Quantum free energy of a quartic–sextic well at T = 1/2

With ħ and Boltzmann's constant 1, H = p²/2 + V on the whole line, and V = (1/2)x⁶ + (1/2)x⁴ − x². Bound F = −T ln Z, where Z = tr e^(−H/T).

Bounds are rounded outwards (lower ones down, upper ones up), and the gaps between them come from the printed numbers, unless stated otherwise.

Take a Gaussian state centred at 0 with variances 2/7 in x and 1 in p. By Wick, ⟨x⁶⟩ = 120/343, ⟨x⁴⟩ = 12/49 and ⟨x²⟩ = 2/7, so ⟨H⟩ = 1/2 + 60/343 + 6/49 − 2/7 = 351/686. The variances' product is (n + ½)² = 2/7, and that Bose occupation n gives the entropy S = (n + 1)ln(n + 1) − n ln n ≈ 0.1513. Any state has ⟨H⟩ − TS ≥ F (Gibbs–Bogoliubov), so F ≤ 0.4361.

Oscillator states |n⟩ of frequency 9/5 have ⟨H⟩ ≈ 0.214335n³ + 0.552984n² + 1.00460n + 0.448714, whose lowest values are 0.449, 2.221, 6.385, 14.226, 27.032. By Peierls's inequality their Boltzmann factors sum to at most Z, so all those with n ≤ 39 together give F ≤ 0.4345.

From below, V = (47/98)x² − 425/686 + P with P = ((1/2)x² + 17/14)(x² − 5/7)² ≥ 0. Dropping P lowers every level, and leaves a harmonic well with floor −425/686 and ω² = 47/49. The floor plus T ln(2 sinh(ω/2T)), about −0.61953 + 0.41368, gives F ≥ −0.2059.

Golden–Thompson, tr e^(A+B) ≤ tr e^A e^B, puts F above its classical value: Z ≤ √(T/2π) ∫e^(−V/T). The first factor is 0.2821, and interval arithmetic puts the integral at most 3.037, so F ≥ 0.0773. Keeping ω²x²/2 with the kinetic energy, for ω = 4/3, Mehler's kernel gives Z ≤ √(ω/(2π sinh(ω/T))) ∫exp((κx² − V)/T) with κ = ω²/2 − Tω tanh(ω/2T) ≈ 0.3088. The first factor is 0.17214, and with κ unrounded the integral is at most 4.03834, so F ≥ 0.1818.

Jensen's inequality for paths about their centroid (Feynman–Hibbs) smears V with variance 1/(12T) = 1/6 into (1/2)x⁶ + (7/4)x⁴ + (1/8)x² − 13/144. The same formula then bounds Z from below, with an integral of at least 1.475, so F ≤ 0.4385. Binding paths to their centroid with frequency ω = 2 (Feynman–Kleinert) cuts the variance to v = (T/ω²)(u coth u − 1) ≈ 0.13433, where u = ω/2T, and adds T ln(sinh u/u) − ω²v/2 ≈ 0.02895. The potential is then about 0.5x⁶ + 1.507x⁴ − 0.1910x² − 0.06013. Unrounded, it gives an integral of at least 1.5986, so F ≤ 0.3982.

Another split, picked for its gap in a larger basis, is V = (31/8)x² − 9/2 + P with P = ((1/2)x² + 2)(x² − 3/2)². Now keep P, and let Π project on the harmonic well's lowest states. The levels of ΠHΠ bound F from above. Replacing P by the smaller PΠ(ΠPΠ)⁻¹ΠP (Bazley–Fox) bounds it from below, and changes only finitely many harmonic levels, so the rest sum exactly. Gaps are relative to the estimated mean energy above V's minimum, Δ ≈ 0.773.
states | F ≥ | F ≤ | gap/Δ | time
2 | 0.227 | 0.584 | 46% | <0.01 s
4 | 0.341 | 0.370 | 3.8% | <0.01 s
6 | 0.3528 | 0.3623 | 1.2% | <0.01 s
8 | 0.3533 | 0.3559 | 0.34% | <0.01 s
12 | 0.35420 | 0.35441 | 0.027% | <0.01 s
16 | 0.3542379 | 0.3542471 | 0.0012% | <0.01 s
24 | 0.3542410 | 0.3542413 | 3.9×10⁻⁵% | <0.01 s
With 12 states the first levels lie in [0.3808, 0.3811], [1.8372, 1.8376], [4.295, 4.301], [7.32, 7.34], [10.79, 10.86]. With the first split, 12 states would leave an unrounded gap of 3.5% of Δ.

These are the bounds on F over a range of temperatures, with each simple method's parameters chosen anew.
T | harmonic: F ≥ | classical: F ≥ | Mehler: F ≥ | 24 states | Gaussian: F ≤ | Peierls: F ≤ | Hibbs: F ≤ | Kleinert: F ≤
2 | −1.681 | −0.813 | −0.733 | [−0.635, −0.634] | −0.363 | −0.458 | −0.623 | −0.626
1 | −0.569 | −0.071 | 0.022 | [0.154, 0.155] | 0.296 | 0.268 | 0.188 | 0.176
1/2 | −0.206 | 0.077 | 0.181 | [0.354, 0.355] | 0.437 | 0.435 | 0.439 | 0.399
1/4 | −0.120 | 0.036 | 0.155 | [0.380, 0.381] | 0.450 | 0.450 | 0.676 | 0.442
1/8 | −0.111 | −0.049 | 0.080 | [0.380, 0.381] | 0.450 | 0.450 | 2.676 | 0.448